Diamagnetism and the Landau bound combined

(a) A particle in the plane has H = Π² + V, where Π = p − A and ħ = 2m = 1. The field curl A is B = 3r/2 + 2, and V = r. Enclose its lowest energy E₀ over all angular momenta.
(b) As in (a), with B = 6r + 2.

Bounds are rounded outwards (lower ones down, upper ones up). Gaps and percentages come from the rounded numbers as printed.

(a) As [Π₁, Π₂] = iB, Π² − B is a square. By the diamagnetic inequality also Π² ≥ div W − W² for any radial field W, with div W = W′ + W/r. Mixing them in shares θ and 1 − θ gives H ≥ U = V + θB + (1 − θ)(div W − W²).

θ = 1 has U = 5r/2 + 2, and so E₀ ≥ 2.

θ = 0 with W = 1 has
  U = r + (1/r − 1) = r − 1 + 1/r
  r(U − 1) = r² − 2r + 1 = (r − 1)² ≥ 0
so E₀ ≥ 1.

θ = 9/10 with W = 2 has
  U = r + (9/10)(3r/2 + 2) + (1/10)(2/r − 4) = 47r/20 + 7/5 + 1/(5r)
  r(U − 11/4) = 47r²/20 − 27r/20 + 1/5 = (47/20)(r − 27/94)² + 23/3760 ≥ 0
so E₀ ≥ 11/4 = 2.75.

Upper bound. Take A azimuthal, of size r²/2 + r. Radial states see the potential r⁴/4 + r³ + r² + r. The state ψ = e^(−a²r²/2) has ⟨rⁿ⁺²⟩/⟨rⁿ⟩ = (n + 2)/(2a²) and ⟨r⟩ = √π/(2a), and kinetic energy a². So ⟨H⟩ = a² + 1/(2a⁴) + 3√π/(4a³) + 1/a² + √π/(2a), which has a minimum near a = 1.38, and a = 4/3 gives E₀ ≤ 16/9 + 81/512 + 81√π/256 + 9/16 + 3√π/8 < 3.724.

So 2.750 ≤ E₀ ≤ 3.724, a gap of 32% of ⟨Π²⟩ (3.06). Numerically (uncertified) E₀ ≈ 3.7117. On the same scale the lower bounds 2.000, 1.000 and 2.750 miss it by 56%, 89% and 31%, and the upper by 0.40%.

(b) θ = 1 has U = 7r + 2, and so E₀ ≥ 2.

θ = 0 with W = 1 has
  U = r + (1/r − 1) = r − 1 + 1/r
  r(U − 1) = r² − 2r + 1 = (r − 1)² ≥ 0
so E₀ ≥ 1.

θ = 3/4 with W = 2 has
  U = r + (3/4)(6r + 2) + (1/4)(2/r − 4) = 11r/2 + 1/2 + 1/(2r)
  r(U − 19/5) = 11r²/2 − 33r/10 + 1/2 = (11/2)(r − 3/10)² + 1/200 ≥ 0
so E₀ ≥ 19/5 = 3.8.

Upper bound. Take A azimuthal, of size 2r² + r. Radial states see the potential 4r⁴ + 4r³ + r² + r. The state ψ = e^(−a²r²/2) has ⟨rⁿ⁺²⟩/⟨rⁿ⟩ = (n + 2)/(2a²) and ⟨r⟩ = √π/(2a), and kinetic energy a². So ⟨H⟩ = a² + 8/a⁴ + 3√π/a³ + 1/a² + √π/(2a), which has a minimum near a = 1.82, and a = 7/4 gives E₀ ≤ 49/16 + 2048/2401 + 192√π/343 + 16/49 + 2√π/7 < 5.741.

So 3.800 ≤ E₀ ≤ 5.741, a gap of 37% of ⟨Π²⟩ (5.19). Numerically (uncertified) E₀ ≈ 5.6824. On the same scale the lower bounds 2.000, 1.000 and 3.800 miss it by 71%, 90% and 36%, and the upper by 1.1%.